Band bottom of a tetragonal array of antidots with space group P4/mmm

A particle in the infinite continuum has H = −∇²/(4π²) + V. The cell is spanned by perpendicular vectors of lengths 1, 1 and 1.5. With centres in fractional coordinates, V = 0.2 in a cube of side 0.7 (parallel to the axes) centred at (0, 0, 0); and V = 0 elsewhere. Bound its least energy E₀.

Bounds are rounded outwards (lower ones down, upper ones up), and each term in a sum's upper bound is rounded up. Percentage widths come from the printed numbers.

The cubes fill f = 0.7³/1.5 ≈ 0.228667 of the cell. So ⟨V⟩ ≈ 0.045733, its variance is σ² ≈ 0.007055, and 0 ≤ E₀ ≤ 0.04574. Wave vectors are listed in the reciprocal basis, so exp(2πi G·r) is periodic for integers G = (h, j, l), and |G|² = h² + j² + (4/9)l². The ground state is periodic, and every wave but the constant has kinetic energy t = |G|² ≥ 4/9. Temple's bound is ⟨V⟩ − σ²/(4/9 − ⟨V⟩) ≥ 0.0280. Capping all those t at 4/9 lowers H to 4/9 + V minus 4/9 times the projector on the constant. So E is a lower bound if 4/9 + V − E is positive, with harmonic mean at least 4/9. At E = 0.03325 that mean is 1/(0.228667/(4/9 + 0.16675) + 0.771333/(4/9 − 0.03325)) ≈ 0.444451.

The Fourier coefficients are V(G) = V f F S, where F is the product of sin x/x at x = π × side × each Cartesian component of G, and S is the mean of exp(−2πi G·r) over the centres. Let w sum |V(G)|² over a set of equivalent G, so that by Parseval the w total σ². Off the constant, H ≥ t, so by the Schur complement any E below 4/9 with Σ w/(t − E) ≤ ⟨V⟩ − E is a lower bound. Try E = 0.03825, with F and w calculated from unrounded values:

G | count | t | F | S | w | w/(t − 0.03825) ≤
(0, 0, 1) | 2 | 4/9 | 0.678 | 1 | 0.0019249 | 0.004739
(1, 0, 0) | 4 | 1 | 0.368 | 1 | 0.001132 | 0.001178
(1, 0, 1) | 8 | 13/9 | 0.250 | 1 | 0.001042 | 0.000742
(0, 0, 2) | 2 | 16/9 | 0.071 | 1 | 2.10×10⁻⁵ | 0.000013
(1, 1, 0) | 4 | 2 | 0.135 | 1 | 0.0001532 | 0.000079
(1, 1, 1) | 8 | 22/9 | 0.092 | 1 | 0.000141 | 0.000059
(1, 0, 2) | 8 | 25/9 | 0.026 | 1 | 1.14×10⁻⁵ | 0.000005
(1, 1, 2) | 8 | 34/9 | 0.010 | 1 | 1.54×10⁻⁶ | 0.000001

The remaining 0.002628, or 37% of σ², has t ≥ 4 and adds at most 0.000664. The total, 0.007480, is under ⟨V⟩ − E ≥ 0.007483, so E₀ ≥ 0.03825, which beats 0.03325.

Now keep all waves below t = Λ, and write [g] for a function's matrix in them. Schur's bound subtracts ([V²] − [V]²)/(Λ − E) from [V]. Capping the kinetic energy at Λ replaces [V] by [1/(Λ + V − E)]⁻¹ − Λ + E, since a positive g is at least [1/g]⁻¹. Either way, E is a lower bound if t plus that matrix has no eigenvalue below E.

waves | Λ | Ritz (upper) | Schur | capped | width/(⟨V⟩ − E₀) | time
1 | 4/9 | 0.046 | 0.028 | 0.033 | 214% | 2 ms
17 | 2 | 0.0401 | 0.0387 | 0.0388 | 21% | 3 ms
45 | 4 | 0.03996 | 0.03936 | 0.03938 | 9.6% | 5 ms
145 | 76/9 | 0.03970 | 0.03956 | 0.03956 | 2.3% | 23 ms
375 | 16 | 0.039675 | 0.039617 | 0.039617 | 0.96% | 0.2 s
1009 | 265/9 | 0.039660 | 0.039639 | 0.039639 | 0.35% | 2.1 s

So 0.039639 ≤ E₀ ≤ 0.039660. The table's percentages take ⟨V⟩ − E₀ as 0.006073. From 145 waves on, the width falls about as Λ^−1.5. The Ritz state has kinetic energy 0.0055, and 17% of its weight in the cubes, which fill 23%.

Second-order perturbation theory has Σw/t ≈ 0.004331 + 0.001132 + 0.000721 + 0.000012 + 0.000077 + 0.000058 + 0.000004 + 4×10⁻⁷, plus at most 0.000657. Its energy, in [0.03874, 0.03940], is provably too low.

At other strengths:

V scaled by | ⟨V⟩ | capped, one wave | E₀ from 375 waves
−1 | −0.04573 | −0.06557 | [−0.053051, −0.052972]
0.25 | 0.01143 | 0.01050 | [0.011022, 0.011027]
1 | 0.04573 | 0.03325 | [0.039617, 0.039675]
4 | 0.18293 | 0.06917 | [0.10949, 0.11007]